Slowest relaxation of a stirred mixture of 3 species

N particles react by
2A ⇌ A + B, k = 4 forward, 2 back
2A ⇌ A + C, k = 3 forward, 1 back
2A ⇌ B + C, k = 6 forward, 1 back
2B ⇌ B + C, k = 3 forward, 2 back
at rates k·nn′/N, or k·n(n − 1)/N for like reactants. Bound the master equation's least nonzero decay rate Δ, over all compositions, as N → ∞.

All bounds are rounded outwards (lower ones down, upper ones up). The percentage width comes from the printed bounds.

Write dp/dt = −Hp/N. Detailed balance holds at A:B:C = 1:2:3, so H is similar to a sum of positive terms hᵢⱼ, one for each pair of particles. Two particles: H = [[26,−2,−1,0,−1], [−8,2,0,0,0], [−6,0,1,0,0], [0,0,0,6,−2], [−12,0,0,−6,3]] on AA,AB,AC,BB,BC; and H = 0 on any other pair. So a pair term has norm at most 27.363.

Upper bounds. The fractions obey a′ = −19a² + 2ab + ac + 2bc, b′ = 10a² − 2ab − 3b² + bc, c′ = 9a² − ac + 3b² − 3bc. Near an equilibrium, linear observables are eigenfunctions up to an error of order 1/√N, so each nonzero eigenvalue x of the linearized dynamics is at least Δ. Among the species present, its matrix is minus the Jacobian. For absent species it is instead minus the rate matrix of one such particle in that background, which counts as lost when a reaction leaves two of them. For example, by composition A:B:C,
0:0:1 has [[1,0,0], [0,3,0], [0,0,0]], x(x − 1)(x − 3) = 0, so Δ ≤ 1.
1:2:3 has [[31,−8,−5], [−16,11,−2], [−15,−3,7]]/6, x(6x² − 49x + 71) = 0, so Δ ≤ (49 − √697)/12 ≤ 1.884.

Lower bounds. H² sums products of pair terms that coincide (≥ 0), share one particle (T) or are disjoint (R ≥ 0). If T + tR ≥ κH for n particles and some fixed t, averaging over the n-subsets of N particles gives T + tR(n − 3)/(N − 3) ≥ κH(N − 2)/(n − 2). For large N the left side is at most H², so Δ ≥ κ/(n − 2). For n = 3, κ is the least generalized eigenvalue away from the zero mode. On the class of connected states on which H acts:
AAA,AAB,AAC,ABB,ABC,ACC,BBB,BBC,BCC: H = [[78,−4,−2,0,−1,0,0,0,0], [−24,30,0,−4,−1,0,0,−2,0], [−18,0,28,0,−2,−2,0,0,−2], [0,−8,0,10,−2,0,0,0,0], [−36,−6,−8,−6,6,0,0,0,0], [0,0,−6,0,0,2,0,0,0], [0,0,0,0,0,0,18,−4,0], [0,−12,0,0,0,0,−18,12,−4], [0,0,−12,0,0,0,0,−6,6]], T = [[4122,−314,−150,16,−47,4,0,8,4], [−1884,308,40,−42,15,0,18,−26,8], [−1350,60,148,12,0,−6,0,6,−10], [192,−84,16,56,−14,0,0,0,0], [−1692,90,0,−42,46,0,0,0,0], [108,0,−18,0,0,2,0,0,0], [0,24,0,0,0,0,252,−84,16], [288,−156,24,0,0,0,−378,150,−36], [216,72,−60,0,0,0,108,−54,18]], κ = −0.5868
That proves nothing.

Lower bounds on Δ as n grows. Knabe's version uses only the n-particle gap ε and the pair term's norm, and the other columns are κ/(n − 2):
n | largest matrix | gap ε of H ≥ | Knabe (ε − 27.363)/(n − 2) | t = 0 | t = 1 | t = 100 | seconds
3 | 9 | 1.775 | none | fails (≈ −0.59) | fails (≈ −0.59) | fails (≈ −0.59) | 0.01
4 | 14 | 2.495 | none | fails (≈ −0.40) | fails (≈ −0.28) | 0.647 | 0.01
5 | 20 | 3.14 | none | fails (≈ −0.28) | fails (≈ −0.075) | 0.843 | 0.02
7 | 35 | 4.426 | none | fails (≈ −0.13) | 0.187 | 0.949 | 0.02
10 | 65 | 6.58 | none | 0.00800 | 0.413 | 0.979 | 0.04
15 | 135 | 10.76 | none | 0.123 | 0.605 | 0.988 | 0.08
25 | 350 | 19.94 | none | 0.206 | 0.725 | 0.9941 | 0.7

So 0.9941 ≤ Δ ≤ 1, a width of 0.59% of the upper bound. A worst state (uncertified) at n = 25, t = 100 has mean composition 4:≈0:96%, against 0:0:100% for the best equilibrium above.